Counting the levels of a harmonic trap with a Gaussian dimple

In the continuum in three dimensions, H = −½∇² + V(r) (ħ = 1, unit mass), with V(r) = r²/2 − 20e^(−0.5r²). For E = 9, 5 and −2, limit the number N(ℓ) of levels below E with angular momentum ℓ, and the total Σ(2ℓ + 1)N(ℓ).

Limits and their constants are rounded outwards to the digits shown (lower ones down, upper ones up), before being turned into whole counts. The tables' limits and the percentages come from the printed numbers.

In t = ln r, N(ℓ) counts the levels of −d²/dt² − q below −λ², where λ = ℓ + ½ and q = r²(E − V)/0.5. At E = 9, q = 18r² − r⁴ + 40r²e^(−0.5r²), which peaks at r ≈ 2.8 and vanishes at 4.24. As q ≤ 85.88 ≤ 9.5², only ℓ ≤ 8 can count (Hardy). Each nodal interval needs its own share of ∫q₊^p dt, where q₊ = max(q, 0) (Bargmann for p = 1, otherwise Glaser–Martin–Grosse–Thirring):
∫q₊ dt ≈ 120.995, times 1/2, gives N ≤ 60.498/λ
∫q₊² dt ≈ 7414.43, times 3/16, gives N ≤ 1390.3/λ³
∫q₊⁴ dt ≈ 3.9137×10⁷, times 945/8192, gives N ≤ 4515000/λ⁷
∫√q₊ dt ≈ 18.866, times 2/π, gives N ≤ 12.02, as V is monotonic (Calogero–Cohn)
Solvable wells in t, with y ∝ r^b, give both limits. Morse's c + A(2y − y²) has ⌈(√A − √(λ² − c))/|b| − ½⌉ levels. A negative count means none. Interval arithmetic proves:
(a) Aimed at ℓ = 6, y = (r/2.8)² allows q ≥ −1.13 + 87(2y − y²), so N ≥ ⌈4.163 − √(λ² + 1.13)/2⌉.
(b) Aimed at ℓ = 0, y = (r/2.9)² allows q ≥ 85(2y − y²), so N ≥ ⌈4.109 − λ/2⌉.
(c) Aimed at ℓ = 0, y = (r/2.7)^(3/2) allows q ≤ 110(2y − y²), so N ≤ ⌈6.493 − 2λ/3⌉.
The table has the three integral limits that depend on λ, which are to be rounded down, and the lettered ones, which are to be rounded up. Then come the range that all the limits prove, Calogero and Cohn's included, and the true N from a validated node count.
ℓ | p=1 | p=2 | p=4 | (a) | (b) | (c) | proved | N
0 | 120.996 | 11200 | 578000000 | 3.57 | 3.85 | 6.16 | 4–7 | 6
1 | 40.4 | 412 | 265000 | 3.24 | 3.35 | 5.50 | 4–6 | 5
2 | 24.2 | 88.98 | 7400 | 2.80 | 2.85 | 4.83 | 3–5 | 5
3 | 17.3 | 32.5 | 702 | 2.33 | 2.35 | 4.16 | 3–5 | 4
4 | 13.5 | 15.3 | 121 | 1.85 | 1.85 | 3.50 | 2–4 | 3
5 | 10.9997 | 8.36 | 29.7 | 1.36 | 1.35 | 2.83 | 2–3 | 3
6 | 9.31 | 5.07 | 9.22 | 0.86 | 0.85 | 2.16 | 1–3 | 2
7 | 8.07 | 3.30 | 3.39 | 0.37 | 0.35 | 1.50 | 1–2 | 1
8 | 7.12 | 2.27 | 1.41 | −0.13 | −0.15 | 0.83 | 0–1 | 1
The total, 192, is bracketed by 4 + 12 + 15 + 21 + 18 + 22 + 13 + 15 = 120 and 7 + 18 + 25 + 35 + 36 + 33 + 39 + 30 + 17 = 240. For ℓ ≤ 8, Bargmann alone allows 1062, and all the integrals 515. Numerically, as λ rises from ½, N drops at λ ≈ 0.99, 2.80, 4.47, 5.99, 7.38 and 8.62. These have Σλ ≈ 30.25 and Σλ³ ≈ 1370, which are 50% and 99% of their Lieb–Thirring limits, 60.498 and 1390.3.

At E = 5, q = 10r² − r⁴ + 40r²e^(−0.5r²), which peaks at r ≈ 1.7 and vanishes at 3.20. As q ≤ 47.81 ≤ 7.5², only ℓ ≤ 6 can count. The integrals are about 64.747, 2191.4, 3579100 and 13.668, so N ≤ 32.38/λ, 410.9/λ³, 412900/λ⁷ and 8.71.
Pöschl and Teller's c + Ay/(1 + y)² has ⌈(√(A + b²/4) − 2√(λ² − c))/b − ½⌉ levels.
(a) Aimed at ℓ = 4, y = (r/1.7)² allows q ≥ −1.2 + 49(2y − y²), so N ≥ ⌈3.000 − √(λ² + 1.2)/2⌉.
(b) Aimed at ℓ = 0, y = (r/1.8)² allows q ≥ 47(2y − y²), so N ≥ ⌈2.927 − λ/2⌉.
(c) Aimed at ℓ = 4, y = (r/1.6)³ allows q ≤ 7.76 + 172y/(1 + y)², so N ≤ ⌈3.901 − 2√(λ² − 7.76)/3⌉ for λ² > 7.76.
(d) Aimed at ℓ = 0, y = (r/2.2)^(3/2) allows q ≤ 0.06 + 64(2y − y²), so N ≤ ⌈29/6 − 2√(λ² − 0.06)/3⌉.
ℓ | p=1 | p=2 | p=4 | (a) | (b) | (c) | (d) | proved | N
0 | 64.8 | 3290 | 52900000 | 2.39 | 2.67 | none | 4.55 | 3–5 | 4
1 | 21.6 | 122 | 24200 | 2.07 | 2.17 | none | 3.85 | 3–4 | 4
2 | 12.96 | 26.3 | 677 | 1.63 | 1.67 | none | 3.18 | 2–4 | 3
3 | 9.26 | 9.59 | 64.2 | 1.16 | 1.17 | 2.49 | 2.51 | 2–3 | 2
4 | 7.20 | 4.51 | 11.1 | 0.68 | 0.67 | 1.55 | 1.84 | 1–2 | 2
5 | 5.89 | 2.47 | 2.72 | 0.19 | 0.17 | 0.74 | 1.18 | 1 | 1
6 | 4.99 | 1.50 | 0.85 | −0.30 | −0.33 | −0.01 | 0.51 | 0 | 0
The total, 74, is bracketed by 3 + 9 + 10 + 14 + 9 + 11 = 56 and 5 + 12 + 20 + 21 + 18 + 11 = 87.

At E = −2, q = −4r² − r⁴ + 40r²e^(−0.5r²), which peaks at r ≈ 1.2 and vanishes at 1.84. As q ≤ 20.28 ≤ 5.5², only ℓ ≤ 4 can count. The integrals are about 23.003, 318.18, 91020 and 7.7882, so N ≤ 11.51/λ, 59.66/λ³, 10500/λ⁷ and 4.96.
(a) Aimed at ℓ = 0, y = (r/1.2)² allows q ≥ 20(2y − y²), so N ≥ ⌈1.736 − λ/2⌉.
(b) Aimed at ℓ = 3, y = (r/1.1)⁴ allows q ≤ 6.02 + 60y/(1 + y)², so N ≤ ⌈1.500 − √(λ² − 6.02)/2⌉ for λ² > 6.02.
(c) Aimed at ℓ = 0, y = (r/1.5)^(3/2) allows q ≤ 25(2y − y²), so N ≤ ⌈17/6 − 2λ/3⌉.
ℓ | p=1 | p=2 | p=4 | (a) | (b) | (c) | proved | N
0 | 23.1 | 478 | 1350000 | 1.48 | none | 2.50 | 2–3 | 2
1 | 7.68 | 17.7 | 615 | 0.98 | none | 1.84 | 1–2 | 2
2 | 4.61 | 3.82 | 17.3 | 0.48 | 1.27 | 1.17 | 1–2 | 1
3 | 3.29 | 1.40 | 1.64 | −0.02 | 0.26 | 0.50 | 0–1 | 1
4 | 2.56 | 0.66 | 0.29 | −0.52 | −0.38 | −0.16 | 0 | 0
The total, 20, is bracketed by 2 + 3 + 5 = 10 and 3 + 6 + 10 + 7 = 26.